Keeping one direction of a positive remainder for a linear rotor in an axial field

(a) A linear rotor has H = L² + V with V = −2 cos θ − 2 cos²θ, in units of its rotational constant. E₀ is its lowest energy with L_z = 2. Compare V with a solvable potential, then improve that bound by the Cauchy–Schwarz inequality.
(b) As in (a), with V = −6 cos θ − 2 cos²θ.
(c) As in (a), with V = −10 cos θ − 2 cos²θ.

Bounds are rounded outwards (lower ones down, upper ones up). Percentages come from the rounded numbers as printed.

(a) Writing ψ = f(θ) sin²θ e^(2iϕ) turns H into −∇² + V on f, where ∇²f = f″ + 5f′ cot θ, with weight sin⁵θ, and V gains the constant 6. With c = cos θ ∈ [−1, 1] and the constant 6 included, V = −2c² − 2c + 6.

Without V, H₀ has the levels n(n + 5), with φ = 1 at energy e₀ = 0 and a gap Δ = 6 above it. The remainder P = V − 2 is nonnegative,
  V − 2 = −2c² − 2c + 4 = (1 − c)(2c + 4) ≥ 0
and dropping it gives E₀ ≥ 2.

Keep instead P ≥ |Pφ⟩⟨Pφ|/⟨P⟩ and H₀ ≥ e₀ + Δ(1 − |φ⟩⟨φ|). Their sum exceeds e₀ by at least the lower eigenvalue δ of a 2 × 2 matrix on the span of φ and Pφ, with trace Δ + ⟨P²⟩/⟨P⟩ and determinant Δ⟨P⟩. Averaging over the normalized measure, ⟨cⁿ⁺²⟩/⟨cⁿ⟩ = (n + 1)/(n + 7) and odd moments vanish, so ⟨c²⟩ = 1/7 and ⟨c⁴⟩ = 1/21. Then
  ⟨P⟩ = ⟨−2c² − 2c + 4⟩ = −2/7 + 4 = 26/7
  ⟨P²⟩ = ⟨4c⁴ + 8c³ − 12c² − 16c + 16⟩ = 4/21 − 12/7 + 16 = 304/21
  trace = 6 + (304/21)/(26/7) = 386/39 and determinant = 156/7
so E₀ ≥ 2 + δ = 2 + 193/39 − √((193/39)² − 156/7) > 5.464. From above, φ itself gives E₀ ≤ 2 + 26/7 = 40/7 < 5.715.

Take f = 1 + c/2 + c²/4, so that f′ = (−c/2 − 1/2) sin θ. With ⟨c⁶⟩ = 5/231 as well,
  norm = ⟨c⁴/16 + c³/4 + 3c²/4 + c + 1⟩ = 1/336 + 3/28 + 1 = 373/336
  kinetic = ⟨−c⁴/4 − c³/2 + c/2 + 1/4⟩ = −1/84 + 1/4 = 5/21
  potential = ⟨−c⁶/8 − 5c⁵/8 − 13c⁴/8 − 2c³ + c²/2 + 4c + 6⟩ = −5/1848 − 13/168 + 1/14 + 6 = 1384/231
and E₀ ≤ (5/21 + 1384/231)/(373/336) = 23024/4103 < 5.612.

So 5.464 ≤ E₀ ≤ 5.612, a gap of 1.5% of the height above the bottom of the well (9.60). Numerically (uncertified) E₀ ≈ 5.5996. On the same scale the lower bounds 2.000 and 5.464 miss it by 37% and 1.4%, and the upper bounds 5.715 and 5.612 by 1.2% and 0.13%. The projection recovers 96% of what dropping P lost.

(b) With c = cos θ ∈ [−1, 1] and the constant 6 included, V = −2c² − 6c + 6.

Without V, H₀ has the levels n(n + 5), with φ = 1 at energy e₀ = 0 and a gap Δ = 6 above it. The remainder P = V + 2 is nonnegative,
  V + 2 = −2c² − 6c + 8 = (1 − c)(2c + 8) ≥ 0
and dropping it gives E₀ ≥ −2.

Averaging over the normalized measure, ⟨cⁿ⁺²⟩/⟨cⁿ⟩ = (n + 1)/(n + 7) and odd moments vanish, so ⟨c²⟩ = 1/7 and ⟨c⁴⟩ = 1/21. Then
  ⟨P⟩ = ⟨−2c² − 6c + 8⟩ = −2/7 + 8 = 54/7
  ⟨P²⟩ = ⟨4c⁴ + 24c³ + 4c² − 96c + 64⟩ = 4/21 + 4/7 + 64 = 1360/21
  trace = 6 + (1360/21)/(54/7) = 1166/81 and determinant = 324/7
so E₀ ≥ −2 + δ = −2 + 583/81 − √((583/81)² − 324/7) > 2.84. From above, φ itself gives E₀ ≤ −2 + 54/7 = 40/7 < 5.72.

Take f = 1 + c + c², so that f′ = (−2c − 1) sin θ. With ⟨c⁶⟩ = 5/231 as well,
  norm = ⟨c⁴ + 2c³ + 3c² + 2c + 1⟩ = 1/21 + 3/7 + 1 = 31/21
  kinetic = ⟨−4c⁴ − 4c³ + 3c² + 4c + 1⟩ = −4/21 + 3/7 + 1 = 26/21
  potential = ⟨−2c⁶ − 10c⁵ − 12c⁴ − 10c³ + 4c² + 6c + 6⟩ = −10/231 − 4/7 + 4/7 + 6 = 1376/231
and E₀ ≤ (26/21 + 1376/231)/(31/21) = 1662/341 < 4.88.

So 2.84 ≤ E₀ ≤ 4.88, a gap of 16% of the height above the bottom of the well (12.8). Numerically (uncertified) E₀ ≈ 4.804. On the same scale the lower bounds −2.00 and 2.84 miss it by 53% and 15%, and the upper bounds 5.72 and 4.88 by 7.2% and 0.59%. The projection recovers 71% of what dropping P lost. Temple's inequality can't use this φ and this gap, because ⟨P⟩ ≥ Δ.

(c) With c = cos θ ∈ [−1, 1] and the constant 6 included, V = −2c² − 10c + 6.

Without V, H₀ has the levels n(n + 5), with φ = 1 at energy e₀ = 0 and a gap Δ = 6 above it. The remainder P = V + 6 is nonnegative,
  V + 6 = −2c² − 10c + 12 = (1 − c)(2c + 12) ≥ 0
and dropping it gives E₀ ≥ −6.

Averaging over the normalized measure, ⟨cⁿ⁺²⟩/⟨cⁿ⟩ = (n + 1)/(n + 7) and odd moments vanish, so ⟨c²⟩ = 1/7 and ⟨c⁴⟩ = 1/21. Then
  ⟨P⟩ = ⟨−2c² − 10c + 12⟩ = −2/7 + 12 = 82/7
  ⟨P²⟩ = ⟨4c⁴ + 40c³ + 52c² − 240c + 144⟩ = 4/21 + 52/7 + 144 = 3184/21
  trace = 6 + (3184/21)/(82/7) = 2330/123 and determinant = 492/7
so E₀ ≥ −6 + δ = −6 + 1165/123 − √((1165/123)² − 492/7) > −0.94. From above, φ itself gives E₀ ≤ −6 + 82/7 = 40/7 < 5.72.

Take f = 1 + 2c + 2c², so that f′ = (−4c − 2) sin θ. With ⟨c⁶⟩ = 5/231 as well,
  norm = ⟨4c⁴ + 8c³ + 8c² + 4c + 1⟩ = 4/21 + 8/7 + 1 = 7/3
  kinetic = ⟨−16c⁴ − 16c³ + 12c² + 16c + 4⟩ = −16/21 + 12/7 + 4 = 104/21
  potential = ⟨−8c⁶ − 56c⁵ − 72c⁴ − 40c³ + 6c² + 14c + 6⟩ = −40/231 − 24/7 + 6/7 + 6 = 752/231
and E₀ ≤ (104/21 + 752/231)/(7/3) = 1896/539 < 3.52.

So −0.94 ≤ E₀ ≤ 3.52, a gap of 29% of the height above the bottom of the well (15.4). Numerically (uncertified) E₀ ≈ 3.422. On the same scale the lower bounds −6.00 and −0.94 miss it by 61% and 28%, and the upper bounds 5.72 and 3.52 by 15% and 0.64%. The projection recovers 54% of what dropping P lost. Temple's inequality can't use this φ and this gap, because ⟨P⟩ ≥ Δ.